Sums of squares for the gap of a qubit chain with a matrix-product ground state

On an infinite chain with the states |0⟩, |1⟩, Ω has amplitudes ⋯A(s₁)A(s₂)⋯, where
A(0) = [[0,2,0], [0,0,3], [3,0,0]]
A(1) = [[3,0,0], [0,2,0], [0,0,−2]]
In H = Σhᵢ, each h = 3P₁ + 2P₂ + P₃ acts on 4 adjacent sites. The P's project on the spans of these vectors:
P₁: 6|0111⟩ + 11|1011⟩ − |1101⟩ − 6|1110⟩; 260|0000⟩ − 594|0111⟩ + 105|1011⟩ + 744|1101⟩ − 540|1110⟩
P₂: |0001⟩ − |1000⟩; 591|0001⟩ + 206|0010⟩ + 986|0100⟩ + 590|1000⟩ − 1134|1111⟩
P₃: 6|0011⟩ − 4|0101⟩ − 4|0110⟩ − 9|1001⟩ − 4|1010⟩ − 6|1100⟩; 6|0011⟩ + 9|0101⟩ − 6|0110⟩ + 4|1001⟩ + 4|1010⟩ + 4|1100⟩; 4|0011⟩ + 4|0101⟩ + 6|0110⟩ + 4|1001⟩ + 9|1010⟩ − 6|1100⟩
Bound the bulk gap Δ.

All bounds are rounded outwards (lower ones down, upper ones up). The percentage width comes from the printed bounds.

The entries of A(s₁)A(s₂)A(s₃)A(s₄) give the 4-site states that occur in Ω:
(1,1): 54|0001⟩ − 36|0010⟩ + 36|0100⟩ + 54|1000⟩ + 81|1111⟩
(1,2): 36|0000⟩ + 16|0111⟩ + 24|1011⟩ + 36|1101⟩ + 54|1110⟩
(1,3): 24|0011⟩ − 24|0101⟩ + 24|0110⟩ − 36|1001⟩ + 36|1010⟩ + 54|1100⟩
(2,1): 81|0011⟩ − 54|0101⟩ + 36|0110⟩ + 54|1001⟩ − 36|1010⟩ + 36|1100⟩
(2,2): 36|0001⟩ + 54|0010⟩ − 36|0100⟩ + 36|1000⟩ + 16|1111⟩
(2,3): 54|0000⟩ − 24|0111⟩ + 24|1011⟩ − 24|1101⟩ + 24|1110⟩
(3,1): 54|0000⟩ + 81|0111⟩ − 54|1011⟩ + 36|1101⟩ − 24|1110⟩
(3,2): 24|0011⟩ + 36|0101⟩ + 54|0110⟩ − 24|1001⟩ − 36|1010⟩ + 24|1100⟩
(3,3): −36|0001⟩ + 36|0010⟩ + 54|0100⟩ − 36|1000⟩ + 16|1111⟩
They span 9 of 16 dimensions. Products of length 4 span all 3×3 matrices and 5 sites have exactly 9 zero-energy states. So on any longer stretch those differ only by their end indices, and Ω is the infinite chain's only one.

The transfer map E(X) = ΣA(s)XA(s)ᵀ is [[9,4,0], [0,4,9], [9,0,4]] on X₁₁,X₂₂,X₃₃ and [[6,6,0], [0,−4,9], [6,0,−6]] on X₁₂,X₂₃,X₃₁ (likewise transposed). From (x − 13)(x² − 4x + 36)(x³ + 4x² − 36x − 468)² = 0 its top eigenvalue is λ = 13, with left eigenvector L = diag(9, 4, 4) and right R = diag(1, 1, 1). The next in modulus is 7.95, so the correlation length is 2.03.

One site has density matrix [[108,0], [0,113]]/221. A single mode Σₓe^(ikx)(Oₓ − ⟨O⟩)Ω is orthogonal to Ω, so Δ is at most its energy f/S, where f and S are the Fourier sums over all x of ⟨O₀†HOₓ⟩ and of the connected Cₓ = ⟨O₀†Oₓ⟩. Cₓ and S come from unrounded values. Leaving out each O that repeats a bound:
O | ⟨O⟩ | C₀, C₁, C₂ | f | k | S | Δ ≤
|0⟩⟨0| | 108/221 | 0.250, 0.0369, 0.0128 | 0.962 + 0.286 cos k − 0.0537 cos 2k − 0.119 cos 3k | 0 | 0.334 | 3.22
|0⟩⟨1| | 0 | 113/221, −144/2873, 0.0694 | 1.47 + 0.0665 cos k − 0.378 cos 2k − 0.156 cos 3k | 0 | 0.644 | 1.56
|1⟩⟨0| | 0 | 108/221, −144/2873, 0.0694 | 1.586 + 0.09059 cos k − 0.1545 cos 2k − 0.1504 cos 3k | 0 | 0.6214 | 2.21
Optimizing a plane wave of one tensor B that replaces the A's on 1, 2, 3, 4, 5, 6 sites (9, 18, 36, 72, 144, 288 parameters, 0.9 s) gives Δ ≤ 0.664, 0.625, 0.595, 0.561, 0.553, 0.548 at k = 5π/6.

Lower bounds. Let εₘ be the least nonzero level of m consecutive terms with open ends. Terms more than 3 apart commute, so their products are ≥ 0, and ‖h‖ ≤ 3. Squaring the block and adding its translates, as Knabe did, then gives Δ ≥ (mεₘ − 3² × 3)/(m − 3), which no length below makes positive. More flexibly, a semidefinite program makes Σᵢⱼhᵢhⱼ/(m − |i − j|) − γΣhᵢ/m + Y⊗1 − 1⊗Y ≥ 0 on the block, where Y acts on the excited states of m − 1 terms, within each class of strings that they connect. Over all translates Y cancels and only distant products are missing, so H² ≥ γH and Δ ≥ γ.
m | largest matrix | εₘ ≥ | unknowns in Y | γ | seconds
4 | 43 | 0.1871 | 532 | fails (≈ −0.51) | 0.2
5 | 86 | 0.2423 | 2420 | 0.134 | 4
6 | 171 | 0.2965 | – | not run | 0.06
7 | 342 | 0.3582 | – | not run | 0.2

What mattered at m = 5. Each version of that inequality is limited by a worst block state (uncertified), whose products at distance 0, 1, … add up to about the best γ, in units of its energy. With Y = 0 it has 14, 25, 21, 22, 18% of its energy on successive terms, whereas Y forces equal shares.
version | % of its energy in the leading parts of h | products by distance | γ
Y = 0 | P₃: 37, P₁: 37, P₂: 26 | 1.997, −0.143, −1.603, −1.506, 0.360 | none
no products beyond distance 3 | P₂: 36, P₁: 32, P₃: 32 | 2.005, 0.113, −1.263, −1.203 | none
full | P₂: 36, P₃: 35, P₁: 29 | 1.949, 0.062, −1.187, −1.025, 0.336 | 0.134
The best trial state puts 15, 48, 37% of its energy in P₁, P₂, P₃.

So 0.134 ≤ Δ ≤ 0.548, a width of 76% of the upper bound. A ring of 14 sites has gap 0.553 (uncertified), but these bounds are for the infinite chain.